Bounds on the pair-binding energy of a 12-site piece of the triangular lattice in the attractive Hubbard model

The sites, with one orbital each, lie on a triangular grid:

 1
   2   3
 4   5   6   7   8
           9      10
            11  12

The 16 nearest-neighbour bonds are 1–2–3, 4–5–6–7–8, 11–12, 2–4, 2–5, 3–5, 3–6, 6–9, 7–9, 8–10, 9–11 and 10–12. The Hamiltonian is H = −t Σ hᵢⱼ + U Σ nᵢ↑nᵢ↓, where hᵢⱼ = Σσ (c†ᵢσ cⱼσ + h.c.) hops along a bond. Here t = 1 and U = −3, so energies are in units of t.

E(N) is the lowest energy of this finite lattice model with N electrons and any spin. We bound Δ = E(12) + E(10) − 2E(11).

Bounds are rounded outwards (lower ones down, upper ones up). Differences and percentages come from the printed numbers.

The one-electron levels are −3.1852, −2.2374, −1.4204, −1, −0.4941, −0.1547, 0.6718, 1, 1.1673, 1.6285, 2 and 2.0241, so 11 free electrons leave an open shell, with one in the orbital at −0.1547. Site by site, the frontier orbital is (0.46, 0.07, 0.42, −0.70, −0.18, 0.17, −0.11, −0.08, −0.11, 0.10, −0.08, 0.10) at −0.1547.

energy | N = 10 | N = 11 | N = 12 | second difference
free electrons | −16.6742 | −16.8289 | −16.9836 | 0.0000
least interaction energy | −15 | −15 | −18 | −3
best determinant found (upper bounds) | −23.754 | −24.814 | −26.823 | −0.949
Lanczos vector (upper bounds) | −24.957 | −26.011 | −28.058 | −0.993

The Lanczos vectors have spins 0, 1/2 and 0. To prove Δ < 0, a lower bound on E(11) must exceed the mean of its neighbours' upper bounds, −26.5075. For each N we minimize ⟨H⟩ over moments for which ⟨A†B⟩ is a positive semidefinite matrix and ⟨A†(Σnᵢ − N)⟩ = 0, averaging over the symmetry (7↔9, 8↔11, 10↔12), and verify the dual solution in interval arithmetic. For N = 11 every multiplet has a member with total Sᶻ = ½, so that is fixed too. Rung 0 draws A and B from 1, cᵢσ, nᵢ, nᵢ↑nᵢ↓, cᵢ↑cᵢ↓ and the spins Sᵢ, and each later rung adds a family, all together with adjoints, spin-rotated images and i ↔ j.

rung | added | most moments | seconds | E(10) ≥ | E(11) ≥ | E(12) ≥ | Δ ≥ | Δ ≤
0 | – | 564 | 0.5 | −31.675 | −31.829 | −34.984 | −14.637 | 10.643
1 | nᵢ↓cᵢ↑ on the 12 sites | 810 | 0.8 | −25.800 | −27.042 | −28.897 | −2.675 | 1.069
2 | c†ⱼ↓cᵢ↑cᵢ↓ on the 16 bonds | 2079 | 5.7 | −25.670 | −26.827 | −28.748 | −2.396 | 0.639
3 | nᵢcⱼ↑ on the 16 bonds | 4100 | 31 | −25.263 | −26.424 | −28.341 | −1.582 | −0.167

Rung 3 is the first to prove Δ < 0, so no chemical potential makes N = 11 the ground state. Moving one electron between two separate copies that hold 11 each lowers their total energy by 0.167 to 1.582. The last brackets on the three energies are 0.306, 0.413 and 0.283 wide, which makes that on Δ 1.415 wide, or 142% of the trial states' |Δ|.

Rung 2 gives these bounds when it is told less about the sector. With only the mean number fixed, it admits an equal mixture of 10 and 12 electrons, so no list of operators could prove Δ < 0.

rung 2 with | E(10) ≥ | E(11) ≥ | E(12) ≥ | Δ ≥ | Δ ≤
no condition on Sᶻ | −25.670 | −27.285 | −28.748 | −2.396 | 1.555
only ⟨Σnᵢ⟩ = N | −25.672 | −27.288 | −28.750 | −2.400 | 1.561

These are some of the last rung's uncertified moments, with the symmetry-averaged trial states' in brackets.

moment | N = 10 | N = 11 | N = 12
⟨n₁⟩ | 1.125 (1.356) | 1.472 (1.704) | 1.633 (1.678)
⟨n₂⟩ | 0.804 (0.772) | 0.787 (0.728) | 0.700 (0.649)
⟨n₃⟩ | 0.562 (0.517) | 0.664 (0.562) | 0.960 (1.044)
⟨n₄⟩ | 0.441 (0.331) | 0.836 (0.785) | 1.400 (1.519)
⟨n₅⟩ | 0.696 (0.745) | 0.684 (0.699) | 0.645 (0.622)
⟨n₆⟩ | 0.776 (0.691) | 0.870 (0.864) | 0.826 (0.741)
⟨n₇⟩ | 0.830 (0.840) | 0.821 (0.803) | 0.877 (0.887)
Σ⟨nᵢ↑nᵢ↓⟩ | 3.408 (3.305) | 3.782 (3.597) | 4.371 (4.265)

Around other electron numbers, rung 2 gives:

N | E(N) ≥ | E(N) ≤ | Δ ≥ | trial Δ | Δ ≤
7 | −19.682 | −18.942 | – | – | –
8 | −22.094 | −21.549 | −0.110 | 1.344 | 2.434
9 | −23.526 | −22.812 | −2.140 | −0.882 | 0.546
10 | −25.670 | −24.957 | −0.439 | 1.091 | 2.517
11 | −26.827 | −26.011 | −2.396 | −0.993 | 0.639
12 | −28.748 | −28.058 | −0.276 | 1.363 | 2.743
13 | −29.565 | −28.742 | −2.305 | −0.820 | 0.826
14 | −31.041 | −30.246 | −0.699 | 1.215 | 2.805
15 | −31.626 | −30.535 | – | – | –